Ground-state bootstrap of coupled anharmonic modes

On the whole of ℝ⁴, with ħ = 1, H = ½(p_x² + p_y² + p_z² + p_w²) + V and
  V = −x² + 0.5x⁴ + 0.5y⁴ + 2z² + 0.25z⁴ + 2w² + 0.25w⁴ + 0.5xw² − 0.25yw² − zw² + 0.5x²z².
Bound the ground energy E₀ on both sides.

Bounds, including derived ones, are rounded outwards (lower ones down, upper ones up). Widths and growth factors come from the printed numbers.

The ground state is invariant under w → −w. The partial derivatives of V are
  V_x = 2x³ + xz² + 0.5w² − 2x
  V_y = 2y³ − 0.25w²
  V_z = x²z + z³ − w² + 4z
  V_w = w³ + xw − 0.5yw − 2zw + 4w
Stationarity, ⟨[H, O]⟩ = 0, gives
  O = xp_x: ⟨p_x²⟩ = 2⟨x⁴⟩ + ⟨x²z²⟩ + 0.5⟨xw²⟩ − 2⟨x²⟩
  O = yp_y: ⟨p_y²⟩ = 2⟨y⁴⟩ − 0.25⟨yw²⟩
  O = zp_z: ⟨p_z²⟩ = ⟨x²z²⟩ + ⟨z⁴⟩ − ⟨zw²⟩ + 4⟨z²⟩
  O = wp_w: ⟨p_w²⟩ = ⟨w⁴⟩ + ⟨xw²⟩ − 0.5⟨yw²⟩ − 2⟨zw²⟩ + 4⟨w²⟩
  O = p_x: 2⟨x³⟩ + ⟨xz²⟩ + 0.5⟨w²⟩ − 2⟨x⟩ = 0
  O = p_y: 2⟨y³⟩ − 0.25⟨w²⟩ = 0
So E₀ = ⟨ε⟩, with ε = 1.5x⁴ + 1.5x²z² + 1.5y⁴ + 0.75z⁴ + 0.75w⁴ + 1.25xw² − 0.625yw² − 2.5zw² − 2x² + 4z² + 4w².

Every state has ⟨O†O⟩ ≥ 0, and the ground state also has ⟨O†[H, O]⟩ ≥ 0, as O cannot lower its energy. For O = ∂_x + W, with a polynomial W, these are ⟨P⟩ ≥ 0 and ⟨N⟩ ≥ 0, where
  P = xV_x + W² − W_x, N = ½V_xx − 2WV_x + 0.5|∇W|², and likewise in the other variables.

From below:
  O = ∂_x + 0.5x − 0.1x² + 0.5w²: P₁ = 2.01x⁴ + x²z² − 0.1x²w² + 0.25w⁴ − 0.1x³ + xw² − 1.75x² + 0.2x − 0.5
  O = ∂_y + y − 0.2w²: P₂ = 2y⁴ + 0.04w⁴ − 0.65yw² + y² − 1
  O = ∂_z + 2.3z − 0.4w²: P₃ = x²z² + z⁴ + 0.16w⁴ − 2.84zw² + 9.29z² − 2.3
  O = ∂_w + 2w + 0.1xw − 0.1zw: P₄ = 0.01x²w² − 0.02xzw² + 0.01z²w² + w⁴ + 1.4xw² − 0.5yw² − 2.4zw² + 8w² − 0.1x + 0.1z − 2
  ε − 0.5P₁ − 0.5P₂ − 0.5P₃ − 0.5P₄ = 0.495x⁴ + 0.5x²z² + 0.045x²w² + 0.01xzw² + 0.5y⁴ + 0.25z⁴ − 0.005z²w² + 0.025w⁴ + 0.05x³ + 0.05xw² − 0.05yw² + 0.12zw² − 1.125x² − 0.5y² − 0.645z² − 0.05x − 0.05z + 2.9
This is 1.95 plus a sum of squares, whose exact Gram blocks have sizes 9 and 2.
Hence E₀ ≥ 1.95.

From above:
  O = ∂_x + 2.2x: N₅ = −8.8x⁴ − 4.4x²z² − 2.2xw² + 11.8x² + 0.5z² + 1.42
  O = ∂_y + 2.1y: N₆ = −8.4y⁴ + 1.05yw² + 3y² + 2.205
  O = ∂_z + 2.4z: N₇ = −4.8x²z² − 4.8z⁴ + 4.8zw² + 0.5x² − 17.7z² + 4.88
  O = ∂_w + 2.3w: N₈ = −4.6w⁴ − 4.6xw² + 2.3yw² + 9.2zw² − 16.9w² + 0.5x − 0.25y − z + 4.645
  −ε − 0.18N₅ − 0.24N₆ − 0.22N₇ − 0.24N₈ + 0.02V_x − 0.03V_y − 0.01V_z = 0.084x⁴ + 0.348x²z² + 0.516y⁴ + 0.306z⁴ + 0.354w⁴ + 0.04x³ − 0.01x²z + 0.02xz² + 0.25xw² − 0.06y³ − 0.179yw² − 0.01z³ − 0.764zw² − 0.234x² − 0.72y² − 0.196z² + 0.0835w² − 0.16x + 0.06y + 0.2z − 2.9732
This is −3.58 plus a sum of squares, whose exact Gram blocks have sizes 9 and 3.
Hence E₀ ≤ 3.58.

Give weight 1 to x, y, z and w and weight 2 to each momentum. Both conditions, for all O up to a total weight, and stationarity, for products of two such O, form a semidefinite program in the moments. Its least and greatest ⟨H⟩ bound E₀, and its duals are checked exactly. The width between the bounds is relative to the zero-point energy, E₀ − min V ≈ 3.23.

constraints | free moments | lower | upper | width | seconds
⟨V⟩ with position moments only | 45 | −0.5001 | none | — | 0.03
weight 2, without ⟨O†[H, O]⟩ ≥ 0 | 39 | 2.13 | none | — | 0.04
weight 2 (19 operators) | 63 | 2.13 | 3.34 | 0.37 | 0.1
weight 3 (55 operators) | 235 | 2.711 | 2.86 | 0.046 | 5

Trial states give E₀ ≤ 2.735 (Hartree product) and E₀ ≤ 2.727 (20 oscillator states a variable).

With constraints left out at weight 3, each bound's distance from the opposite end of the best interval, [2.711, 2.727], grows by the factor in brackets:

restriction | lower | upper
no O above weight 2 mixes variables | 2.665 (×3.9) | 2.90 (×1.3)
no O above weight 2 mixes three variables | 2.711 (×1.0) | 2.86 (×1.0)
no O of weight 3 acts on x | 2.33 (×25) | 3.01 (×2.0)
no O of weight 3 acts on y | 2.55 (×11) | 3.10 (×2.6)
no O of weight 3 acts on w | 2.686 (×2.6) | 2.93 (×1.5)

The same constraints bound other means. The further columns are uncertified.

mean of | certified at weight 3 | a loose optimum at weight 2, without ⟨O†[H, O]⟩ ≥ 0 | Hartree product state
x | [−0.37, 0.06] | −0.029 | −0.15
y | [0.017, 0.049] | 0.021 | 0.031
z | [0.0447, 0.0481] | 0.044 | 0.046
x² | [0.49, 0.70] | 1.01 | 0.57
y² | [0.347, 0.369] | 0.50 | 0.36
z² | [0.2193, 0.2245] | 0.22 | 0.22
w² | [0.235, 0.249] | 0.25 | 0.24
xz | [−0.019, 0.002] | −0.0034 | −0.0070
z²w² | [0.0529, 0.0592] | 0.055 | 0.052

The covariance of x and z is in [−0.022, 0.020], which leaves its sign open. O = w − 0.23xw + 0.08yw + 0.14zw − 0.01x²w has zero mean, ⟨O[H, O]⟩ ≤ 0.6184 and ⟨O²⟩ ≥ 0.2482, so E₁ − E₀ ≤ 2.492 (diagonalization gives 0.862). The variance of x is at least 0.353, so the dipole sum rule makes its polarizability at least 4 × 0.353² ≥ 0.498.